Order of two Bloch levels at Γ in a simple cubic lattice with space group Pm3̄n

A particle in the infinite continuum has H = −∇² + V, with

V = −1.5 C₁ + C₂
C₁ = cos 2x + cos 2y + cos 2z
C₂ = cos 3x cos 2y − cos 3x cos 2z + cyclic

Lengths are in units of a/2π and energies of (2πħ/a)²/2m, for a cube of side a. Reciprocal vectors G = (h, j, l) have integer entries, and |G|² = h² + j² + l².

At Bloch vector k = (0, 0, 0), sector A is even under (x, y, z) → (x, −y, z), and odd under (−y + π, −x + π, z + π) and (−z + π, y + π, −x + π). Sector B is even under (−x, y, z), and odd under (z + π, y + π, x + π) and (x, −y, z). Bound their lowest levels, E_A and E_B, and Δ = E_B − E_A. “+ cyclic” adds the two images, under x → y → z → x, of all the terms before it in its sum.

Bounds are rounded outwards (lower ones down, upper ones up), and each term in a sum's upper bound is rounded up. Percentages and bounds on Δ come from the printed numbers.

Term by term V ≥ −(1.5×3 + 1×6) = −10.5, and subdividing the cell proves V ≥ v = −5.51.

Sector A has symmetrized waves of kinetic energy 1, 3, 5, …, of which six are needed.

function | kinetic energy t | mean square
f₁ = cos x + cos y + cos z | 1 | 3/2
f₂ = cos 2x cos y + cos 2x cos z + cyclic | 5 | 3/2
f₃ = cos 3x + cos 3y + cos 3z | 9 | 3/2
f₄ = cos 3x cos y − cos 3x cos z + cyclic | 10 | 3/2
f₅ = cos 3x cos 2y cos z − cos 3x cos y cos 2z + cyclic | 14 | 3/4
f₆ = cos 4x cos 2y − cos 4x cos 2z + cyclic | 20 | 3/2

C₁f₁ = (1/2) f₁ + f₂ + (1/2) f₃
C₂f₁ = (1/2) f₄ + f₅ + (1/2) f₆
Vf₁ = −0.75 f₁ − 1.5 f₂ − 0.75 f₃ + 0.5 f₄ + f₅ + 0.5 f₆

So f₁ has energy θ = 1 − 0.75 = 0.25, and squared couplings (after normalization) w₂ = 1.5² = 2.25, w₃ = 0.75² = 0.5625, w₄ = 0.5² = 0.25, w₅ = 1²/2 = 0.5 and w₆ = 0.5² = 0.25. W = V − v is nonnegative with mean 4.76 in f₁, so Cauchy–Schwarz gives W ≥ |Wf₁⟩⟨Wf₁|/⟨f₁, Wf₁⟩ (Aronszajn). This rank-one term lifts the lowest level of −∇² + v from −4.51 to at least E, for any E between that and the next level, −2.51, at which Σ w/(t + v − E) ≤ 4.76²/(E + 4.51) − 4.76. At E = −2.52 the left side is 2.25/2.01 + 0.5625/6.01 + 0.25/7.01 + 0.5/11.01 + 0.25/17.01 ≤ 1.120 + 0.094 + 0.036 + 0.046 + 0.015 = 1.311 and the right is at least 6.625, so E_A ≥ −2.52. V averages −0.75 in f₂, so f₁ + u f₂ has energy (0.25 − 3 u + 4.25 u²)/(1 + u²), and u = 0.33 gives E_A ≤ −0.24.

Sector B starts at t = 1, 2, 3, …, of which eight are needed.

function | t | mean square
g₁ = sin y | 1 | 1/2
g₂ = cos 2x sin y + sin y cos 2z | 5 | 1/2
g₃ = cos 2x sin 2y − sin 2y cos 2z | 8 | 1/2
g₄ = sin 3y | 9 | 1/2
g₅ = cos 3x sin y − sin y cos 3z | 10 | 1/2
g₆ = cos 3x sin y cos 2z − cos 2x sin y cos 3z | 14 | 1/4
g₇ = cos 3x sin 3y − sin 3y cos 3z | 18 | 1/2
g₈ = cos 2x sin 4y − sin 4y cos 2z | 20 | 1/2

C₁g₁ = −(1/2) g₁ + g₂ + (1/2) g₄
C₂g₁ = (1/2) g₃ − (1/2) g₅ − g₆ + (1/2) g₇ − (1/2) g₈
Vg₁ = 0.75 g₁ − 1.5 g₂ + 0.5 g₃ − 0.75 g₄ − 0.5 g₅ − g₆ + 0.5 g₇ − 0.5 g₈

Here θ = 1 + 0.75 = 1.75, and w₂ = 1.5² = 2.25, w₃ = 0.5² = 0.25, w₄ = 0.75² = 0.5625, w₅ = 0.5² = 0.25, w₆ = 1²/2 = 0.5, w₇ = 0.5² = 0.25 and w₈ = 0.5² = 0.25. Now W has mean 6.26, and E = −3.52 lies between −4.51 and −3.51. The sum is 2.25/3.01 + 0.25/6.01 + 0.5625/7.01 + 0.25/8.01 + 0.5/12.01 + 0.25/16.01 + 0.25/18.01 ≤ 0.748 + 0.042 + 0.081 + 0.032 + 0.042 + 0.016 + 0.014 = 0.975, against 6.26²/0.99 − 6.26 ≥ 33.323, so E_B ≥ −3.52. V averages 0.75 in g₂, so g₁ + u g₂ has energy (1.75 − 3 u + 5.75 u²)/(1 + u²), and u = 0.33 gives E_B ≤ 1.26.

So far −3.28 ≤ Δ ≤ 3.78, which leaves the order open. Now let P project on a sector's n functions of least kinetic energy, listed above or not. Ritz's upper bound ignores the rest. Schur's lower bound keeps the couplings to them, but lowers V to −5.51 among them. Aronszajn's lowers W = V + 5.51 ≥ 0 to WP(PWP)⁻¹PW, and also bounds the second level, which Temple's inequality needs.

sector | n | Ritz (upper) | Schur | Aronszajn | Temple | (upper − best lower)/splitting | time
A | 1 | 0.25 | −2.52 | −2.52 | no bound | 217% | 4 ms
A | 3 | −0.24 | −0.51 | −0.49 | −2.42 | 20% | 4 ms
A | 7 | −0.338 | −0.406 | −0.403 | −1.109 | 5.1% | 5 ms
A | 16 | −0.3805 | −0.3829 | −0.3828 | −0.4386 | 0.18% | 5 ms
A | 37 | −0.382409 | −0.382426 | −0.382425 | −0.383248 | 0.0013% | 8 ms
B | 1 | 1.75 | −3.52 | −3.52 | no bound | 413% | 4 ms
B | 3 | 1.75 | −1.36 | −1.02 | no bound | 217% | 5 ms
B | 7 | 1.20 | 0.47 | 0.61 | no bound | 46% | 5 ms
B | 16 | 1.01 | 0.82 | 0.84 | −3.82 | 13% | 7 ms
B | 37 | 0.903 | 0.891 | 0.891 | 0.365 | 0.94% | 12 ms
B | 83 | 0.89335 | 0.89312 | 0.89313 | 0.87327 | 0.017% | 30 ms
B | 185 | 0.8931522 | 0.8931507 | 0.8931508 | 0.8929401 | 0.00011% | 0.1 s

Hence 1.2755598 ≤ Δ ≤ 1.2755772, and A is lower. Among all the levels at this k (uncertified), E_A is band 4 and E_B is shared by bands 9 to 11.

First-order perturbation theory gives Δ = 1.5. Second order gives 0.25 − 2.25/4 − 0.5625/8 − 0.25/9 − 0.5/13 − 0.25/19 ≈ −0.4622 for A, which is provably too low, by about 6.3% of |Δ|. For B it gives 1.75 − 2.25/4 − 0.25/7 − 0.5625/8 − 0.25/9 − 0.5/13 − 0.25/17 − 0.25/19 ≈ 0.9874, which is provably too high, by about 7.4% of |Δ|.

Against E_B ≈ 0.893, at n = 7 the Ritz value, 1.193, is 0.300 too high and the Schur bound, 0.474, is 0.419 too low. The omitted part of the state has mean kinetic energy 11 and mean potential −0.4 (uncertified), where the bound assumes −5.51. Giving every omitted function the least of their kinetic energies, 9, makes the Schur bound 0.066, which multiplies its error by 2.0. Using the floor −10.5 instead makes the Schur bound −2.092, which multiplies its error by 7.1.